Handy–Bessis bounds for the potential 0.5/r + 6r + 0.1r⁴ (three dimensions, ℓ = 0)

A particle in three dimensions has H = p² + V(r), with V = 0.5/r + 6r + 0.1r⁴ and ħ = 2m = 1. Its angular momentum is ℓ = 0. Bound the lowest level of this sector, E₀.

Bounds, including derived ones, are rounded outwards (lower ones down, upper ones up). Widths come from the printed numbers.

The reduced radial function u obeys −u″ + Uu = Eu, with U = V, and vanishes at the origin like r. The lowest state has no node, so μₜ = ∫rᵗ Gu dr, with G = r, are the moments of a positive measure. For a test function Gh, (H − E)Gh = GR with
  R = −h″ − 2r⁻¹h′ + (0.1r⁴ + 6r + 0.5r⁻¹ − E)h.
At E = E₀, ∫GRu dr = 0. Taking h = rᵗ gives
  0.1μₜ₊₄ + 6μₜ₊₁ − Eμₜ + 0.5μₜ₋₁ − t(t + 1)μₜ₋₂ = 0
With μ₀ = 1, in terms of E, μ₁, μ₋₁, μ₂ and μ₃,
  μ₄ = 10E − 60μ₁ − 5μ₋₁
  μ₅ = −5 + 10Eμ₁ + 20μ₋₁ − 60μ₂
  μ₆ = 60 − 5μ₁ + 10Eμ₂ − 60μ₃
  μ₇ = −600E + 3720μ₁ + 300μ₋₁ − 5μ₂ + 10Eμ₃

Their Hankel matrix must be positive, also when weighted by r⁻¹. For instance,
  μ₂μ₄ − μ₃² = 10Eμ₂ − 60μ₁μ₂ − 5μ₂μ₋₁ − μ₃² ≥ 0
  μ₃μ₅ − μ₄² = −100E² + 1200Eμ₁ − 5μ₃ + 100Eμ₋₁ − 3600μ₁² + 10Eμ₁μ₃ − 600μ₁μ₋₁ − 60μ₂μ₃ + 20μ₃μ₋₁ − 25μ₋₁² ≥ 0
Where that fails, some h has R > 0, which the integral above forbids at E₀. At E = 7,
  h = r² − 4r + 4.6
  h′ = 2r − 4
  h″ = 2
  R = 0.1r⁶ − 0.4r⁵ + 0.46r⁴ + 6r³ − 31r² + 56.1r − 40.2 + 10.3r⁻¹
R is positive for r > 0, with minimum 0.70 at r ≈ 0.672. As h > 0 too, the local energy E + R/h exceeds E, and E₀ > 7 (Barta).
At E = 10,
  h = r⁴ − 6r³ + 11r² − 3r − 5.56
  h′ = 4r³ − 18r² + 22r − 3
  h″ = 12r² − 36r + 22
  R = 0.1r⁸ − 0.6r⁷ + 1.1r⁶ + 5.7r⁵ − 46.556r⁴ + 126.5r³ − 151r² + 74.14r − 11.9 + 3.22r⁻¹
R is positive for r > 0, with minimum 0.11 at r ≈ 1.20. Here h changes sign at r ≈ 1.70. Kept only where h < 0, so that hR < 0, the test function is a trial state of energy below E, so E₀ < 10.
The table has the best bounds found as more moments are used, each with an exactly checked h. Diagonalization guides the search for E. The interval's width is relative to the first excitation energy in this sector, E₁ − E₀ ≈ 6.35.

moments up to | matrix size | E₀ | width | seconds
r⁴ | 3 | ≥ 3.4 | — | 0.03
r⁶ | 4 | ≥ 7.6 | — | 0.03
r⁸ | 5 | [7.6, 9.7] | 0.33 | 0.04
r¹⁰ | 6 | [8.43, 8.73] | 0.047 | 0.05
r¹² | 7 | [8.591, 8.67] | 0.012 | 0.06
r¹⁴ | 8 | [8.6000, 8.6085] | 0.0013 | 0.08
r¹⁶ | 9 | [8.6033, 8.60446] | 1.8×10⁻⁴ | 0.1
r²⁰ | 11 | [8.6043366, 8.604350] | 2.1×10⁻⁶ | 0.2
r²⁴ | 13 | [8.60433780, 8.60433794] | 2.2×10⁻⁸ | 0.2

With moments up to r¹⁰: without the matrix weighted by r⁻¹, only E₀ ≥ 2.1 is found. Any positive factor may multiply both the measure and the test function, which changes the recursion. With moments up to r¹⁰, and factors scaled to the diagonalized state's size:

factor | E₀ | width
exp(−0.7r) | [8.572, 8.78] | 0.033
exp(−2r) | [8.55, 8.611] | 0.0096
exp(−4r) | [8.54, 8.613] | 0.011
exp(−0.3r²) | [8.579, 8.629] | 0.0079
exp(−r²) | [8.6017, 8.6061] | 6.9×10⁻⁴
exp(−2r²) | [−424.2, 8.94] | 68

With the factor exp(−r²),
  R = −h″ + (4r − 2r⁻¹)h′ + (0.1r⁴ − 4r² + 6r + 6 + 0.5r⁻¹ − E)h
  0.1μₜ₊₄ − 4μₜ₊₂ + 6μₜ₊₁ + [2(2t + 3) − E]μₜ + 0.5μₜ₋₁ − t(t + 1)μₜ₋₂ = 0
At E = 8.6,
  h = r⁶ + 300r⁵ − 1300r⁴ + 3380r³ − 2850r² + 1770r + 7180
  h′ = 6r⁵ + 1500r⁴ − 5200r³ + 10140r² − 5700r + 1770
  h″ = 30r⁴ + 6000r³ − 15600r² + 20280r − 5700
  R = 0.1r¹⁰ + 30r⁹ − 134r⁸ − 856r⁷ + 6736.4r⁶ − 15922.5r⁵ + 15086r⁴ − 2058r³ − 5800r² + 3573r − 683 + 50r⁻¹
R is positive for r > 0, with minimum 0.97 at r ≈ 0.760. Also h > 0, so E₀ > 8.6.
At E = 8.66,
  h = r⁴ − 6r³ + 6.5r² − 5r − 18
  h′ = 4r³ − 18r² + 13r − 5
  h″ = 12r² − 36r + 13
  R = 0.1r⁸ − 0.6r⁷ − 3.35r⁶ + 29.5r⁵ − 50.46r⁴ + 3.46r³ + 53.71r² − 39.45r + 6.38 + r⁻¹
R is positive for r > 0, with minimum 0.041 at r ≈ 0.611. Here h changes sign at r ≈ 5.05, so E₀ < 8.66.

moments up to | E₀ with this factor | width | seconds
r⁴ | ≥ −8.4 | — | 0.04
r⁶ | [2.8, 9.11] | 0.99 | 0.05
r⁸ | [8.29, 8.642] | 0.055 | 0.05
r¹⁰ | [8.6017, 8.6061] | 6.9×10⁻⁴ | 0.07
r¹² | [8.60426, 8.60457] | 4.9×10⁻⁵ | 0.08
r¹⁴ | [8.604327, 8.604356] | 4.6×10⁻⁶ | 0.09
r¹⁶ | [8.6043373, 8.6043398] | 3.9×10⁻⁷ | 0.1
r²⁰ | [8.60433792, 8.60433793] | 1.6×10⁻⁹ | 0.2

Perturbation theory about the Coulomb potential −4/r, whose lowest state is r exp(−2r), multiplies that state by 1 + h₁ + h₂ + …, with
  h₁ = (7200r − 2475r² − 50r³ − 30r⁴ − 16r⁵)/3200
  h₂ = (2910907125r² − 2258435250r³ + 412925850r⁴ + 533520r⁵ + 662400r⁶ + 6523200r⁷ + 338400r⁸ + 94720r⁹ + 18432r¹⁰)/1474560000
Its partial sums, of the terms as rounded, compare with the best bounds on E₀ as follows.

order | energy term | sum | (sum − nearer bound)/(E₁ − E₀)
0 and 1 | 617/64 ≈ 9.641 | 9.641 | 0.16
2 | ≈ −1.720 | 7.921 | −0.11
3 | ≈ 1.658 | 9.579 | 0.15
4 | ≈ −10.695 | −1.116 | −1.5
5 | ≈ 250.124 | 249.008 | 38

Let E* be the lowest level for ℓ = 1. With test functions r² exp(−r²) h,
  R = −h″ + (4r − 4r⁻¹)h′ + (0.1r⁴ − 4r² + 6r + 10 + 0.5r⁻¹ − E)h
  0.1μₜ₊₄ − 4μₜ₊₂ + 6μₜ₊₁ + [2(2t + 5) − E]μₜ + 0.5μₜ₋₁ − t(t + 3)μₜ₋₂ = 0
  μ₄ = −100 + 10E − 60μ₁ − 5μ₋₁ + 40μ₂
  μ₅ = −5 − 140μ₁ + 10Eμ₁ + 40μ₋₁ − 60μ₂ + 40μ₃
  μ₆ = −3900 + 400E − 2405μ₁ − 200μ₋₁ + 1420μ₂ + 10Eμ₂ − 60μ₃
At E = 11.7,
  h = r⁴ − 4r³ + 7.6r² − 6r + 5.6
  h′ = 4r³ − 12r² + 15.2r − 6
  h″ = 12r² − 24r + 15.2
  R = 0.1r⁸ − 0.4r⁷ − 3.24r⁶ + 21.4r⁵ − 39.54r⁴ + 28.9r³ − 40.52r² + 95.6r − 88.52 + 26.8r⁻¹
R is positive for r > 0, with minimum 0.22 at r ≈ 0.792. Also h > 0, so E* > 11.7.
At E = 12.06,
  h = r⁴ − 7r³ + 7r² − 6r − 23
  h′ = 4r³ − 21r² + 14r − 6
  h″ = 12r² − 42r + 14
  R = 0.1r⁸ − 0.7r⁷ − 3.3r⁶ + 33.4r⁵ − 58.36r⁴ − 3.08r³ + 66.08r² − 20.14r − 25.62 + 12.5r⁻¹
R is positive for r > 0, with minimum 0.54 at r ≈ 1.28. Here h changes sign at r ≈ 6.12, so E* < 12.06.
Moments up to r²⁰ put E* in [11.95067691, 11.95067693], and E* − E₀ in [3.34633898, 3.34633901].